The spinless Salpeter equation for a particle of mass 5 in a potential that changes its power

In the continuum in three dimensions (ħ = c = 1), H = √(p² + 25) + V(r), with V = 4r√(1 + r²). Bound the lowest level E for ℓ = 0, 1 and 2. Gaps are relative to the kinetic energy, without the rest mass.

Bounds are rounded outwards (lower ones down, upper ones up). Gaps and other percentages come from the printed numbers.

Two local substitutes for the root give lower bounds. One is Herbst's inequality, which in the sector ℓ is |p| ≥ C/r with C = 2Γ(ℓ/2 + 1)²/Γ(ℓ/2 + ½)². It's applied after √(p² + 25) ≥ s|p| + 5√(1 − s²) for any s in [0, 1]. The other uses that the square root is operator monotone: for any φ(r), 25 + p² ≥ M = 25 + φ′ + (2ℓ + 2)φ/r − φ², so H ≥ V + √M if M ≥ 0. From above, the root lies below each tangent (25 + p² + μ²)/(2μ), which gives a Schrödinger operator, and Ritz's method can take it exactly in momentum space. All bounds are proved in interval arithmetic. Brackets show the gap to the best bound on the other side.

For ℓ = 0, where the kinetic energy is about 1.13 (uncertified):
- With C = 2/π and s = 0.45, V + 0.45C/r ≥ 2.176, with its minimum at r ≈ 0.26, and the mass adds about 4.465, so E ≥ 6.64 (103%).
- φ = 12r e^(−r) gives M = 25 + 36e^(−r) − 12r e^(−r) − 144r²e^(−2r) and E ≥ 7.68 (11%), tightest at r ≈ 0.42.
- φ = 16.5r e^(−r) − 1.15r/(0.25 + r²) gives M = 25 − 3.45/(0.25 + r²) + 49.5e^(−r) − 16.5r e^(−r) + 0.9775r²/(0.25 + r²)² + 37.95r²e^(−r)/(0.25 + r²) − 272.25r²e^(−2r) and E ≥ 7.764 (3.3%), tightest at r ≈ 0.13 and 0.51.
- The best φ solves a Klein–Gordon problem: a validated node count shows 25 + p² ≥ max(7.788 − V, 0)², so E ≥ 7.788 (1.1%).
- The nonrelativistic tangent μ = 5 adds 5 to the level of p²/10 + V, at most 2.9724, so E ≤ 7.973 (16%).
- The tangent μ = 6.1 adds about 5.0992 to the level of p²/12.2 + V, at most 2.7591, so E ≤ 7.859 (6.3%).
- The radial function e^(−4r) has ⟨V⟩ ≈ 1.7077 and ⟨p²⟩ = 16, so Jensen's inequality would put its kinetic term below 6.4032. Its momentum density, ∝ p²/(p² + 16)⁴, gives about 6.2370, so E ≤ 7.945 (14%).
- Polynomials of 4, 6 and 8 terms times e^(−12r) give E ≤ 7.85315, 7.80101 and 7.80092 (1.3 s).
So 7.788 ≤ E ≤ 7.80092, a gap of 1.1%. The last Ritz step gained 0.70% of that.

For ℓ = 1, where the kinetic energy is about 1.75 (uncertified):
- With C = π/2 and s = 0.6, V + 0.6C/r ≥ 4.064, with its minimum at r ≈ 0.43, and the mass adds about 4.000, so E ≥ 8.06 (61%).
- φ = 13r e^(−r) gives M = 25 + 65e^(−r) − 13r e^(−r) − 169r²e^(−2r) and E ≥ 8.93 (11%), tightest at r ≈ 0.52.
- φ = 19.4r e^(−r) − 1.8r/(0.25 + r²) gives M = 25 − 9/(0.25 + r²) + 97e^(−r) − 19.4r e^(−r) + 0.36r²/(0.25 + r²)² + 69.84r²e^(−r)/(0.25 + r²) − 376.36r²e^(−2r) and E ≥ 9.063 (3.4%), tightest at r ≈ 0.62.
- The best φ gives E ≥ 9.109 (0.77%).
- The nonrelativistic tangent μ = 5 adds 5 to the level of p²/10 + V, at most 4.4576, so E ≤ 9.458 (20%).
- The tangent μ = 6.8 adds about 5.2382 to the level of p²/13.6 + V, at most 3.9546, so E ≤ 9.193 (4.8%).
- The radial function r e^(−4.9r) has ⟨V⟩ ≈ 2.4297 and ⟨p²⟩ = 24.01, so Jensen's inequality would put its kinetic term below 7.0008. Its momentum density, ∝ p⁴/(p² + 24.01)⁶, gives about 6.8360, so E ≤ 9.266 (9.0%).
- Polynomials of 4, 6 and 8 terms times r e^(−10r) give E ≤ 9.12308, 9.12247 and 9.12246 (1.7 s).
So 9.109 ≤ E ≤ 9.12246, a gap of 0.77%. The last Ritz step gained under 0.1% of that.

For ℓ = 2, where the kinetic energy is about 2.35 (uncertified):
- With C = 8/π and s = 0.68, V + 0.68C/r ≥ 5.658, with its minimum at r ≈ 0.55, and the mass adds about 3.666, so E ≥ 9.32 (42%).
- φ = 11.1r/(1 + r²) gives M = 25 + 77.7/(1 + r²) − 145.41r²/(1 + r²)² and E ≥ 10.11 (8.7%), tightest at r ≈ 0 and 0.66.
- φ = 5.1r/(1 + r²) + 6.2r e^(−0.5r) gives M = 25 + 43.4e^(−0.5r) − 3.1r e^(−0.5r) + 35.7/(1 + r²) − 38.44r²e^(−r) − 63.24r²e^(−0.5r)/(1 + r²) − 36.21r²/(1 + r²)² and E ≥ 10.19 (5.3%), tightest at r ≈ 0 and 0.67.
- The best φ gives E ≥ 10.301 (0.55%).
- The nonrelativistic tangent μ = 5 adds 5 to the level of p²/10 + V, at most 5.8550, so E ≤ 10.855 (24%).
- The tangent μ = 7.4 adds about 5.3892 to the level of p²/14.8 + V, at most 5.0034, so E ≤ 10.393 (3.9%).
- The radial function r² e^(−5.8r) has ⟨V⟩ ≈ 2.9699 and ⟨p²⟩ = 33.64, so Jensen's inequality would put its kinetic term below 7.6577. Its momentum density, ∝ p⁶/(p² + 33.64)⁸, gives about 7.4835, so E ≤ 10.454 (6.5%).
- Polynomials of 4, 6 and 8 terms times r² e^(−12r) give E ≤ 10.33213, 10.31417 and 10.31404 (1.8 s).
So 10.301 ≤ E ≤ 10.31404, a gap of 0.55%. The last Ritz step gained 1.0% of that.

The step from ℓ = 0 to ℓ = 1 is therefore between 1.308 and 1.335.